Where are the electrons of Rn¹⁹⁺?

The radon ion Rn¹⁹⁺ has 67 electrons and a fixed nucleus, with H = Σᵢ(−½∇ᵢ² − 86/rᵢ) + W (continuum, nonrelativistic, atomic units), where W sums 1/rᵢⱼ over 2211 pairs. Let n count the electrons within R of the nucleus. Bound ⟨n⟩ in an exact ground state, of energy E, for R = 0.023, 0.081, 0.22, 0.4 and 1.1 bohr.

Bounds are rounded outwards (lower ones down, upper ones up). The gap and percentages come from the printed numbers.

The Hartree–Fock determinant [Kr] 4d¹⁰ 4f¹⁴ 5s² 5p⁵ ²P° gives E ≤ −21740. So for any number t, a lower bound L on H + tn gives, in the ground state, t⟨n⟩ ≥ L − E ≥ L + 21740. Smearing the 67 electrons to Gaussians of width s lowers their repulsion, and their difference from a screening charge (charges q shaped like exp(−r²/a²)) has a positive Coulomb energy. Dropping that square gives Onsager's inequality W ≥ Σᵢu(rᵢ) − D, with u(r) = maxₛ[Σq erf(r/√(a² + s²))/r − 1/(√(2π)s)] and D = ΣΣqq′/√(π(a² + a′²)). That leaves independent electrons, whose lowest levels we add up. At t = 0, (q, a) = (3.3, 0.023), (12.6, 0.081), (26.6, 0.23), (24.1, 0.49) gives D ≤ 7416.83 (the unrounded sum of self-energies near 189, 782, 1227, 473 and cross terms near 557, 429, 183, 1551, 690, 1336). At a few radii, with one term for each Gaussian and the smeared electron's self-energy last, adding the terms as rounded:

r | best s | u(r) | screened charge 86 − ru
0.01 | 0.012 | 137 + 173 + 130 + 55 − 33 = 462 | 81.4
0.03 | 0.017 | 95 + 165 + 129 + 55 − 23 = 421 | 73.4
0.1 | 0.037 | 33.0 + 111.9 + 121.3 + 54.6 − 10.8 = 310.0 | 55.0
0.3 | 0.086 | 11.0 + 42.0 + 81.2 + 48.7 − 4.6 = 178.3 | 32.5
1 | 0.35 | 3.30 + 12.60 + 26.58 + 23.65 − 1.14 = 64.99 | 21.0

Lower bounds on the filled levels of −½∇² − 86/r + u are 1s² −3251.37, 2s² −572.90, 2p⁶ −555.14, 3s² −153.76, 3p⁶ −144.85, 3d¹⁰ −127.78, 4s² −49.05, 4p⁶ −44.95, 4d¹⁰ −37.21, 4f¹⁴ −26.53, 5s² −20.90, 5p⁵ −19.24, so E ≥ −14683.12 − 7416.83 ≥ −22100. That gap, 360 or 1.7% of the upper bound's size, gets divided by t, so t can't be small, while a large t distorts the atom.

The term tn is a barrier of radius R for t > 0, which bounds the count from below, and a well for t < 0, which bounds it from above. The screening is refitted each time. The table has the best t tried from a round series, and, if that gives information, a smaller and a larger one.

R | t | L | count
0.023 | 700 | −20783 | ≥ 1.3
0.023 | 1500 | −19430 | ≥ 1.5
0.023 | 3000 | −17411 | ≥ 1.4
0.023 | −700 | −23549 | ≤ 2.6
0.023 | −1500 | −25392 | ≤ 2.5
0.023 | −3000 | −29611 | ≤ 2.7
0.081 | 150 | −20649 | ≥ 7.2
0.081 | 300 | −19339 | ≥ 8.0
0.081 | 700 | −16749 | ≥ 7.1
0.081 | −150 | −23708 | ≤ 13.2
0.081 | −300 | −25506 | ≤ 12.6
0.081 | −700 | −31370 | ≤ 13.8
0.22 | 50 | −20724 | ≥ 20.3
0.22 | 100 | −19466 | ≥ 22.7
0.22 | 200 | −17514 | ≥ 21.1
0.22 | −50 | −23615 | ≤ 37.5
0.22 | −100 | −25324 | ≤ 35.9
0.22 | −200 | −29318 | ≤ 37.9
0.4 | 20 | −21215 | ≥ 26.2
0.4 | 50 | −20094 | ≥ 32.9
0.4 | 100 | −18521 | ≥ 32.1
0.4 | −30 | −23615 | ≤ 62.5
0.4 | −70 | −25821 | ≤ 58.3
0.4 | −150 | −30841 | ≤ 60.7
1.1 | 15 | −21137 | ≥ 40.2
1.1 | 30 | −20263 | ≥ 49.2
1.1 | 70 | −18438 | ≥ 47.1
1.1 | −700 | −68984 | ≤ 67.5 (no information)

For the barrier of height 300 and radius 0.081, (q, a) = (3, 0.023), (10.8, 0.089), (27.7, 0.23), (24.9, 0.5) gives D ≤ 6856.70 and, per electron, the lower bounds 1s² −2992.71, 2s² −430.61, 2p⁶ −374.83, 3s² −130.98, 3p⁶ −120.95, 3d¹⁰ −117.86, 4s² −44.28, 4p⁶ −40.47, 4d¹⁰ −34.94, 4f¹⁴ −29.20, 5s² −19.69, 5p⁵ −18.16, so H + tn ≥ −12481.64 − 6856.70 ≥ −19339. Hence ⟨n⟩ ≥ (−19339 + 21740)/300 ≥ 8.0. Keeping the screening of t = 0 would give only 7.8.

For the well of depth 300 and radius 0.081, (q, a) = (2.8, 0.021), (15.3, 0.071), (26.1, 0.23), (22.4, 0.49) gives D ≤ 8080.35 and, per electron, the lower bounds 1s² −3507.52, 2p⁶ −772.93, 2s² −758.17, 3s² −167.47, 3d¹⁰ −165.33, 3p⁶ −157.41, 4s² −51.79, 4p⁶ −47.59, 4d¹⁰ −44.80, 4f¹⁴ −24.50, 5s² −21.70, 5p⁵ −20.00, so H + tn ≥ −17425.18 − 8080.35 ≥ −25506. Hence ⟨n⟩ ≤ (−25506 + 21740)/(−300) ≤ 12.6. Keeping the screening of t = 0 would give only 12.8.

Taking the best rows, and that the count lies between 0 and 67:

R | subshells with ⟨r⟩ < R | determinant's count | certified count | enclosed charge 86 − ⟨n⟩
0.023 | 1s | 2.0 | 1.5 to 2.5 | 83.5 to 84.5
0.081 | 1s 2s 2p | 10.1 | 8.0 to 12.6 | 73.4 to 78.0
0.22 | 1s 2s 2p 3s 3p 3d | 28.3 | 22.7 to 35.9 | 50.1 to 63.3
0.4 | 1s 2s 2p 3s 3p 3d 4s 4p 4d 4f | 46.3 | 32.9 to 58.3 | 27.7 to 53.1
1.1 | 1s 2s 2p 3s 3p 3d 4s 4p 4d 4f 5s 5p | 66.1 | 49.2 to 67.0 | 19.0 to 36.8

The intervals span 50%, 46%, 47%, 55% and 27% of the determinant's counts. On average at most 17.8 electrons lie beyond 1.1 bohr.